Electron capture from He⁺ (n = 3) into F⁸⁺ (n = 11)

An electron in ℝ³ has H = −½Δ − 9/r_A − 2/r_B in atomic units, with A and B fixed R apart. In ξ = (r_A+r_B)/R and η = (r_B−r_A)/R, the level 11nδ of FHe¹⁰⁺ has axial angular momentum m = 2, no node in ξ and 8 nodes in η, and 12oδ has one more in η (the names are those of the united atom). How close do their energies E come for 40 ≤ R ≤ 70?

Bounds are rounded outwards (lower ones down, upper ones up). Percentages and the tables' bounds on the gap come from the printed numbers.

A's n = 11 parabolic state with n₁ = 0, n₂ = 8 has E ≈ −0.3347 − 2/R − 88/(3R²) − 394.4/R³, and B's n = 3 state with n₂ = 0 has E ≈ −2/9 − 9/R + 81/R³. To order 1/R these uncertified curves meet at 7/(245/2178) = 62.2, and with all their terms at 56.3. Their combinations have 8 + 0 = 8 or 9 nodes in η.

With E = −2p²/R², 2r_Ar_B(H−E) is the sum of X = −∂(ξ²−1)∂ + 4/(ξ²−1) + p²(ξ²−1) − 11Rξ on ξ > 1 and Y = −∂(1−η²)∂ + 4/(1−η²) + p²(1−η²) − 7Rη on |η| < 1. Both levels use X's lowest eigenvalue α, with Y's ninth or tenth β. Those never coincide, so 11nδ and 12oδ can't cross. As α + β grows with p and vanishes at a level, the level is above a trial energy exactly when α + β > 0 there. On Laguerre and Legendre series, X and Y are diagonal plus a sum of squares. Dropping the squares beyond a cut gives exact floors under α and β, and zeroing the coefficients beyond it gives ceilings.
At R = 56.00619 and p = 24.50271, 11nδ has α ≤ −507.88788 and β ≤ 507.88785, so α + β ≤ −0.00003, and 12oδ has α ≥ −507.8879 and β ≥ 507.8880, so α + β ≥ 0.0001. In Y, 600.4(1−η²) − 392.0η crests at η = −0.33 with the value 664.4, 156.5 above 11nδ's β ≈ 507.9, so the electron has to tunnel from B to A.

At 56.00619, cuts at N Laguerre and L Legendre terms give:
N | L | 11nδ | 12oδ | apart by at least | time
2 | 27 | [−0.475, −0.382] | [−0.410, −0.372] | overlap | 30 ms
3 | 30 | [−0.3895, −0.3828] | [−0.3832, −0.3813] | overlap | 30 ms
3 | 33 | [−0.38318, −0.38280] | [−0.38313, −0.38275] | overlap | 40 ms
4 | 36 | [−0.3828173, −0.3828123] | [−0.3828155, −0.3828116] | overlap | 50 ms
5 | 39 | [−0.382812639, −0.382812607] | [−0.382812417, −0.382812385] | 0.00000019 | 60 ms
6 | 42 | [−0.382812611, −0.382812610] | [−0.382812389, −0.382812388] | 0.000000221 | 60 ms

From 40 to 70 the two trade places. The last column has each one's probability (uncertified) of being on B's side of the crest in Y's potential.
R | 11nδ | 12oδ | gap ≤ | on B
40 | [−0.448, −0.447] | [−0.414, −0.413] | 0.035 | >0.99, 0.01
56.0059 | [−0.38281336, −0.38281335] | [−0.38281282, −0.38281281] | 5.5×10⁻⁷ | 0.96, 0.04
56.0061 | [−0.38281282, −0.38281281] | [−0.38281255, −0.38281254] | 2.8×10⁻⁷ | 0.79, 0.21
56.00619 | [−0.3828126104, −0.3828126103] | [−0.3828123889, −0.3828123888] | 2.22×10⁻⁷ | 0.50, 0.50
56.0063 | [−0.38281243, −0.38281242] | [−0.38281214, −0.38281213] | 3.0×10⁻⁷ | 0.18, 0.82
56.0065 | [−0.38281217, −0.38281216] | [−0.38281159, −0.38281158] | 5.9×10⁻⁷ | 0.04, 0.96
70 | [−0.371, −0.370] | [−0.351, −0.350] | 0.021 | <0.01, >0.99

A table says nothing between its rows, but the product RE falls as R grows, by the virial theorem. So on a stretch [x, y] the gap is at least (y × 12oδ's floor at y − x × 11nδ's ceiling at x)/y. For instance,
on [66.6, 70], (66.6×0.373 − 70×0.351)/70 ≥ 0.00388;
on [64.1, 66.6], (64.1×0.374 − 66.6×0.358)/66.6 ≥ 0.00196;
on [62.2, 64.1], (62.2×0.376 − 64.1×0.363)/64.1 ≥ 0.00185;
on [56.006194, 56.006205], (56.006194×0.382812602 − 56.006205×0.382812358)/56.006205 ≥ 1.68×10⁻⁷;
on [56.006183, 56.006194], (56.006183×0.382812624 − 56.006194×0.382812381)/56.006194 ≥ 1.67×10⁻⁷;
on [56.006171, 56.006183], (56.006171×0.382812649 − 56.006183×0.382812403)/56.006183 ≥ 1.63×10⁻⁷;
on [43.7, 46.7], (43.7×0.428 − 46.7×0.397)/46.7 ≥ 0.00350;
on [40, 43.7], (40×0.447 − 43.7×0.404)/43.7 ≥ 0.00515.
104 stretches prove a gap of at least 1.50×10⁻⁷, 129 stretches (5.2 s) prove 2.00×10⁻⁷, and 206 stretches (8.7 s) prove 2.18×10⁻⁷. So the least gap is in [2.18×10⁻⁷, 2.22×10⁻⁷], which fixes it to 1.8%; its top end is 0.00010% of He⁺'s n = 3 binding energy.

The slopes of the two series differ by 7/R² − 58.7/R³ − 1426/R⁴ = 0.00175 at R = 56.0. With that, Landau–Zener theory (no bound) gives even odds of capture in one passage at the radial speed π(2.22×10⁻⁷)²/(2 ln 2 × 0.00175) = 6.4×10⁻¹¹.